Building a superpotential for a Coulomb-plus-two-thirds-power potential for strangeonium, one function at a time

In the continuum in three dimensions, H = −2∇² + V(r), in GeV and GeV⁻¹, for two quarks of mass 0.5, with V(r) = −0.4/r + 0.4r^(2/3). Bound the lowest level E with ℓ = 2 and with ℓ = 4 by factorizing H. Errors are relative to the kinetic energy.

Bounds are rounded outwards (lower ones down, upper ones up). Errors come from the printed numbers, unless stated otherwise.

For ℓ = 2 and any φ(r), let A = d/dr − 3/r + φ. On reduced radial functions H = 2A†A + L, where L = V + 2(φ′ + 6φ/r − φ²), so E ≥ inf L (Barta), as A†A ≥ 0. If the solution of Au = 0 has a finite norm and energy, it gives the upper bound ⟨L⟩. Maximizing inf L is a convex problem. Of 28 candidate terms, each step adds the one that does best and can be rounded and proved in interval arithmetic, with near ties going to the shorter formula. A few of the others, picked by rank, are compared with it, using unrounded and uncertified optima. The tables give each step's bounds, L at a few radii, and the time to round and prove the lower bound. Errors are measured from the middle of the node count's interval.

1. Alone, a constant leaves an error of 19%. Using 1/(20 + r) instead would make it 1.4 times as large, and using e^(−0.05r) instead would make it 1.5 times as large. With φ = 0.5, L = 5.6/r − 0.5 + 0.4r^(2/3) ≥ 1.753, tightest at r ≈ 6.2. Here u = r³ exp(−0.5r).
2. Adding 1/(20 + r) removes 98% of the error. That gain would be 99% as large with e^(−0.1r), 95% with r/√(100 + r²) and under 1% with 1/r. With φ = 1.7 − 32.024/(20 + r), L = 20/r − 5.78 + 0.4r^(2/3) − 384.288/(r(20 + r)) + 217.7632/(20 + r) − 1987.025152/(20 + r)² ≥ 1.8465, tightest at r ≈ 5.2 and 11. Here u = r³ (20 + r)^(32.024) exp(−1.7r).
3. Adding r/(25 + r²) removes 86% of the error. That gain would be 90% as large with e^(−0.5r), 43% with r^(1/3) and under 1% with 1/r. With φ = 1.708 − 32.92/(20 + r) + 0.2555r/(25 + r²), L = 20.096/r − 5.834528 + 0.4r^(2/3) − 395.04/(r(20 + r)) + 224.90944/(20 + r) + 3.577/(25 + r²) − 1.745576r/(25 + r²) − 2101.6128/(20 + r)² + 33.64424r/((20 + r)(25 + r²)) − 1.1525605r²/(25 + r²)² ≥ 1.84772, tightest at r ≈ 3.9 and 8.2.
4. Adding r e^(−0.0025r²) removes 76% of the error. That gain would be 97% as large with r/(400 + r²). With φ = 1.773 − 34.28/(20 + r) + 0.271r/(25 + r²) − 0.002582r e^(−0.0025r²), φ′ = 34.28/(20 + r)² − 0.271(5 + r)(r − 5)/(25 + r²)² + 0.00001291(r² − 200)e^(−0.0025r²) and L ≥ 1.847877, tightest at r ≈ 6.2 and 9.9.
5. Adding 1/(2 + r) removes 68% of the error. That gain would be 94% as large with e^(−0.5r). With φ = 1.7848 − 33.5/(20 + r) + 0.1253r/(25 + r²) − 0.00446r e^(−0.0025r²) − 0.13752/(2 + r), φ′ = 33.5/(20 + r)² − 0.1253(5 + r)(r − 5)/(25 + r²)² + 0.0000223(r² − 200)e^(−0.0025r²) + 0.13752/(2 + r)² and L ≥ 1.847911, tightest at r ≈ 6.7.

A validated node count gives 1.847926661 < E < 1.847926662, with a kinetic energy near 0.503.
step | lower | error | upper | error | L(2) | L(4.6) | L(6.6) | L(8.8) | L(10) | time
1 | 1.753 | 19% | 1.875 | 5.4% | 2.935 | 1.824 | 1.756 | 1.841 | 1.917 | 7 ms
2 | 1.8465 | 0.28% | 1.847943 | 0.0032% | 1.9140 | 1.8469 | 1.8471 | 1.8470 | 1.8466 | 30 ms
3 | 1.84772 | 0.041% | 1.84792734 | 0.00013% | 1.85418 | 1.84777 | 1.84779 | 1.84776 | 1.84808 | 80 ms
4 | 1.847877 | 0.0099% | 1.847926718 | 0.000011% | 1.85118 | 1.847935 | 1.847881 | 1.847892 | 1.847879 | 90 ms
5 | 1.847911 | 0.0031% | 1.8479266711 | 1.9×10⁻⁶% | 1.84969 | 1.847917 | 1.847912 | 1.847913 | 1.847915 | 0.2 s

Refitting without one term multiplies the final unrounded error by 240 (a constant), 290 (1/(20 + r)), 9.4 (r/(25 + r²)), 6.6 (r e^(−0.0025r²)) and 3.4 (1/(2 + r)). At step 5 the dual optimum (uncertified), the lowest-energy distribution that these terms can't rule out, puts probabilities 0.215, 0.573, 0.188 and 0.024 at r ≈ 3.72, 6.82, 8.96 and 13.4. Its ⟨r⟩ ≈ 6.71 and ⟨V⟩ ≈ 1.34 compare with the true 6.72 and 1.34.

For ℓ = 4, L = V + 2(φ′ + 10φ/r − φ²).

1. Alone, a constant leaves an error of 12%. Using 1/(20 + r) instead would make it 1.5 times as large, and using e^(−0.05r) instead would make it 1.7 times as large. With φ = 0.55, L = 10.6/r − 0.605 + 0.4r^(2/3) ≥ 2.303, tightest at r ≈ 9.1. Here u = r⁵ exp(−0.55r).
2. Adding 1/(20 + r) removes 99% of the error. That gain would be 99.9% as large with r/√(400 + r²). With φ = 1.6 − 30.936/(20 + r), L = 31.6/r − 5.12 + 0.4r^(2/3) − 618.72/(r(20 + r)) + 197.9904/(20 + r) − 1852.200192/(20 + r)² ≥ 2.3759, tightest at r ≈ 4.9 and 10. Here u = r⁵ (20 + r)^(30.936) exp(−1.6r).
3. Adding r e^(−0.0025r²) removes 94% of the error. That gain would be 96% as large with r/(400 + r²). With φ = 1.7206 − 33.327/(20 + r) − 0.005089r e^(−0.0025r²), φ′ = 33.327/(20 + r)² + 0.000025445(r² − 200)e^(−0.0025r²) and L ≥ 2.376902, tightest at r ≈ 7.2 and 11.

A validated node count gives 2.376963007 < E < 2.376963008, with a kinetic energy near 0.622.
step | lower | error | upper | error | L(5) | L(7.3) | L(9.5) | L(12) | L(20) | time
1 | 2.303 | 12% | 2.400 | 3.7% | 2.685 | 2.352 | 2.305 | 2.375 | 2.872 | 8 ms
2 | 2.3759 | 0.17% | 2.376979 | 0.0026% | 2.3759 | 2.3766 | 2.3760 | 2.3771 | 2.4260 | 30 ms
3 | 2.376902 | 0.0098% | 2.37696313 | 0.000020% | 2.377920 | 2.376902 | 2.376917 | 2.376910 | 2.377671 | 70 ms

At step 3 the dual optimum (uncertified), the lowest-energy distribution that these terms can't rule out, puts probabilities 0.476, 0.501 and 0.023 at r ≈ 7.24, 11.6 and 15.5. Its ⟨r⟩ ≈ 9.61 and ⟨V⟩ ≈ 1.75 compare with the true 9.63 and 1.76.

These factorizations alone put the excitation energy between 0.528975 and 0.529053.